Testing a bound from the variance for a hindered plane rotor

(a) A plane rotor has H = −d²/dθ² + V with V = −(1/10) cos θ, on 2π-periodic functions and in units of its rotational constant. E₀ is its lowest energy. The ground state has no node, so work among states even in θ. With c = cos θ ∈ [−1, 1], V = −c/10. The state ψ = 1 + c/2 has mean energy η and variance σ². Let C = η − σ², which is Temple's formula with the free problem's first spacing. Prove or refute the claim E₀ ≥ C.
(b) As in (a), with V = −(1/5) cos θ (which becomes −c/5).
(c) As in (a), with V = −cos θ (which becomes −c).

Bounds are rounded outwards (lower ones down, upper ones up), and in the proof C is rounded towards E₀. Gaps and percentages come from the rounded numbers as printed.

(a) For ψ = 1 + c/2, Hψ = 2c/5 − c²/20. Averaging over the normalized measure, ⟨cⁿ⁺²⟩/⟨cⁿ⟩ = (n + 1)/(n + 2) and odd moments vanish, so ⟨c²⟩ = 1/2 and ⟨c⁴⟩ = 3/8. Then
  ‖ψ‖² = ⟨c²/4 + c + 1⟩ = 1/8 + 1 = 9/8
  (ψ, Hψ) = ⟨−c³/40 + 3c²/20 + 2c/5⟩ = 3/40
  ‖Hψ‖² = ⟨c⁴/400 − c³/25 + 4c²/25⟩ = 3/3200 + 2/25 = 259/3200
so η = (3/40)/(9/8) = 1/15 and σ² = (259/3200)/(9/8) − (1/15)² = 27/400. So C = 1/15 − (27/400) = −1/1200 > −0.00084. Temple's inequality would need a proof that the rest of the spectrum in this sector lies above 1/15 + 1 = 16/15.

Take ψ = 1 + c/8, so that ψ′ = −(1/8) sin θ. Averaging over the normalized measure, ⟨cⁿ⁺²⟩/⟨cⁿ⟩ = (n + 1)/(n + 2) and odd moments vanish, so ⟨c²⟩ = 1/2. Then
  norm = ⟨c²/64 + c/4 + 1⟩ = 1/128 + 1 = 129/128
  kinetic = ⟨−c²/64 + 1/64⟩ = −1/128 + 1/64 = 1/128
  potential = ⟨−c³/640 − c²/40 − c/10⟩ = −1/80
and E₀ ≤ (1/128 − 1/80)/(129/128) = −1/215 < −0.00465. That is less than C, so the claim is false.

A valid lower bound. For real W(θ), integrating ‖ψ′ + Wψ‖² by parts gives H = A†A + U, with A = d/dθ + W and U = V + W′ − W². As A†A ≥ 0, E₀ ≥ inf U, and a number lies under U if the difference can be written with no negative term. With W = (bc + a) sin θ, U = b²c⁴ + 2abc³ + (a² − b² + 2b)c² + (−2ab + a − 1/10)c − a² − b, and inf U is largest near a = 0.0997 and b = −0.00488. For W = (1/10 − c/250) sin θ,
  W′ = −c²/125 + c/10 + 1/250 and W² = −c⁴/62500 + c³/1250 − 156c²/15625 − c/1250 + 1/100
  U = c⁴/62500 − c³/1250 + 31c²/15625 + c/1250 − 3/500
  U + 13/2000 = (1/3125)(c + 5/4)² + c²(1 − c)(49/62500 − c/62500) + 11c²/12500 ≥ 0
so E₀ ≥ −13/2000 = −0.0065.

So −0.00650 ≤ E₀ ≤ −0.00465, a gap of 1.9% of the zero-point energy (0.0950). Numerically (uncertified) E₀ ≈ −0.004978. On the same scale the lower bound misses it by 1.6%, and the upper by 0.35%. C ≈ −0.000833 lies above the numerical E₀ by 4.4% of that scale. The next level in this sector is near 1.00, against η ≈ 0.0667.

(b) For ψ = 1 + c/2, Hψ = 3c/10 − c²/10. Averaging over the normalized measure, ⟨cⁿ⁺²⟩/⟨cⁿ⟩ = (n + 1)/(n + 2) and odd moments vanish, so ⟨c²⟩ = 1/2 and ⟨c⁴⟩ = 3/8. Then
  ‖ψ‖² = ⟨c²/4 + c + 1⟩ = 1/8 + 1 = 9/8
  (ψ, Hψ) = ⟨−c³/20 + c²/20 + 3c/10⟩ = 1/40
  ‖Hψ‖² = ⟨c⁴/100 − 3c³/50 + 9c²/100⟩ = 3/800 + 9/200 = 39/800
so η = (1/40)/(9/8) = 1/45 and σ² = (39/800)/(9/8) − (1/45)² = 347/8100. So C = 1/45 − (347/8100) = −167/8100 < −0.020617. Temple's inequality would need a proof that the rest of the spectrum in this sector lies above 1/45 + 1 = 46/45.

Let E₁ be the next level in this sector. Without V, level n is n². Since
  V + 1/5 = 1/5 − c/5 = (1/5)(1 − c) ≥ 0
min–max gives E₁ ≥ 1 − 1/5 = 4/5. If E₁ ≥ ρ, then (H − E₀)(H − ρ) ≥ 0, so a state of mean energy η₁ < ρ and variance σ₁² gives Temple's bounds η₁ − σ₁²/(ρ − η₁) ≤ E₀ ≤ η₁.

For ψ = 1 + c/5, Hψ = −c²/25. Averaging over the normalized measure, ⟨cⁿ⁺²⟩/⟨cⁿ⟩ = (n + 1)/(n + 2) and odd moments vanish, so ⟨c²⟩ = 1/2 and ⟨c⁴⟩ = 3/8. Then
  ‖ψ‖² = ⟨c²/25 + 2c/5 + 1⟩ = 1/50 + 1 = 51/50
  (ψ, Hψ) = ⟨−c³/125 − c²/25⟩ = −1/50
  ‖Hψ‖² = ⟨c⁴/625⟩ = 3/5000
so η₁ = (−1/50)/(51/50) = −1/51 and σ₁² = (3/5000)/(51/50) − (1/51)² = 53/260100. Thus E₀ ≥ −1/51 − (53/260100)/(4/5 + 1/51) = −83/4180 > −0.019857. That exceeds C, so the claim is true here.

So −0.019857 ≤ E₀ ≤ −0.019607, a gap of 0.14% of the zero-point energy (0.180). Numerically (uncertified) E₀ ≈ −0.0196623. On the same scale the lower bound misses it by 0.11%, and the upper by 0.031%. C ≈ −0.0206173 lies below the numerical E₀ by 0.53% of that scale. The next level in this sector is near 1.02, against η ≈ 0.0222.

(c) For ψ = 1 + c/2, Hψ = −c²/2 − c/2. Averaging over the normalized measure, ⟨cⁿ⁺²⟩/⟨cⁿ⟩ = (n + 1)/(n + 2) and odd moments vanish, so ⟨c²⟩ = 1/2 and ⟨c⁴⟩ = 3/8. Then
  ‖ψ‖² = ⟨c²/4 + c + 1⟩ = 1/8 + 1 = 9/8
  (ψ, Hψ) = ⟨−c³/4 − 3c²/4 − c/2⟩ = −3/8
  ‖Hψ‖² = ⟨c⁴/4 + c³/2 + c²/4⟩ = 3/32 + 1/8 = 7/32
so η = (−3/8)/(9/8) = −1/3 and σ² = (7/32)/(9/8) − (1/3)² = 1/12. So C = −1/3 − (1/12) = −5/12 < −0.4166. Temple's inequality would need a proof that the rest of the spectrum in this sector lies above −1/3 + 1 = 2/3.

For real W(θ), integrating ‖ψ′ + Wψ‖² by parts gives H = A†A + U, with A = d/dθ + W and U = V + W′ − W². As A†A ≥ 0, E₀ ≥ inf U, and a number lies under U if the difference can be written with no negative term. With W = (bc + a) sin θ, U = b²c⁴ + 2abc³ + (a² − b² + 2b)c² + (−2ab + a − 1)c − a² − b, and inf U is largest near a = 0.731 and b = −0.136. For W = (11/15 − 17c/120) sin θ,
  W′ = −17c²/60 + 11c/15 + 17/120 and W² = −289c⁴/14400 + 187c³/900 − 497c²/960 − 187c/900 + 121/225
  U = 289c⁴/14400 − 187c³/900 + 15c²/64 − 53c/900 − 713/1800
  U + 49/120 = (1 − c)[(49/1100)(c − 11/21)² + c²(7559/52800 − 289c/14400)] ≥ 0
so E₀ ≥ −49/120 > −0.4084. That exceeds C, so the claim is true here.

Upper bound. The mean energy of any trial state is at least E₀. Take ψ = 1 + 2c/3, so that ψ′ = −(2/3) sin θ. Averaging over the normalized measure, ⟨cⁿ⁺²⟩/⟨cⁿ⟩ = (n + 1)/(n + 2) and odd moments vanish, so ⟨c²⟩ = 1/2. Then
  norm = ⟨4c²/9 + 4c/3 + 1⟩ = 2/9 + 1 = 11/9
  kinetic = ⟨−4c²/9 + 4/9⟩ = −2/9 + 4/9 = 2/9
  potential = ⟨−4c³/9 − 4c²/3 − c⟩ = −2/3
and E₀ ≤ (2/9 − 2/3)/(11/9) = −4/11 < −0.3636.

A more flexible state does better. Take ψ = 1 + 5c/6 + c²/6, so that ψ′ = (−c/3 − 5/6) sin θ. With ⟨c⁴⟩ = 3/8 as well,
  norm = ⟨c⁴/36 + 5c³/18 + 37c²/36 + 5c/3 + 1⟩ = 1/96 + 37/72 + 1 = 439/288
  kinetic = ⟨−c⁴/9 − 5c³/9 − 7c²/12 + 5c/9 + 25/36⟩ = −1/24 − 7/24 + 25/36 = 13/36
  potential = ⟨−c⁵/36 − 5c⁴/18 − 37c³/36 − 5c²/3 − c⟩ = −5/48 − 5/6 = −15/16
and E₀ ≤ (13/36 − 15/16)/(439/288) = −166/439 < −0.3781.

So −0.4084 ≤ E₀ ≤ −0.3781, a gap of 4.9% of the zero-point energy (0.622). Numerically (uncertified) E₀ ≈ −0.37849. On the same scale the lower bound misses it by 4.8%, and the upper bounds −0.3636 and −0.3781 by 2.4% and 0.063%. C ≈ −0.41667 lies below the numerical E₀ by 6.1% of that scale. The next level in this sector is near 1.29, against η ≈ −0.333.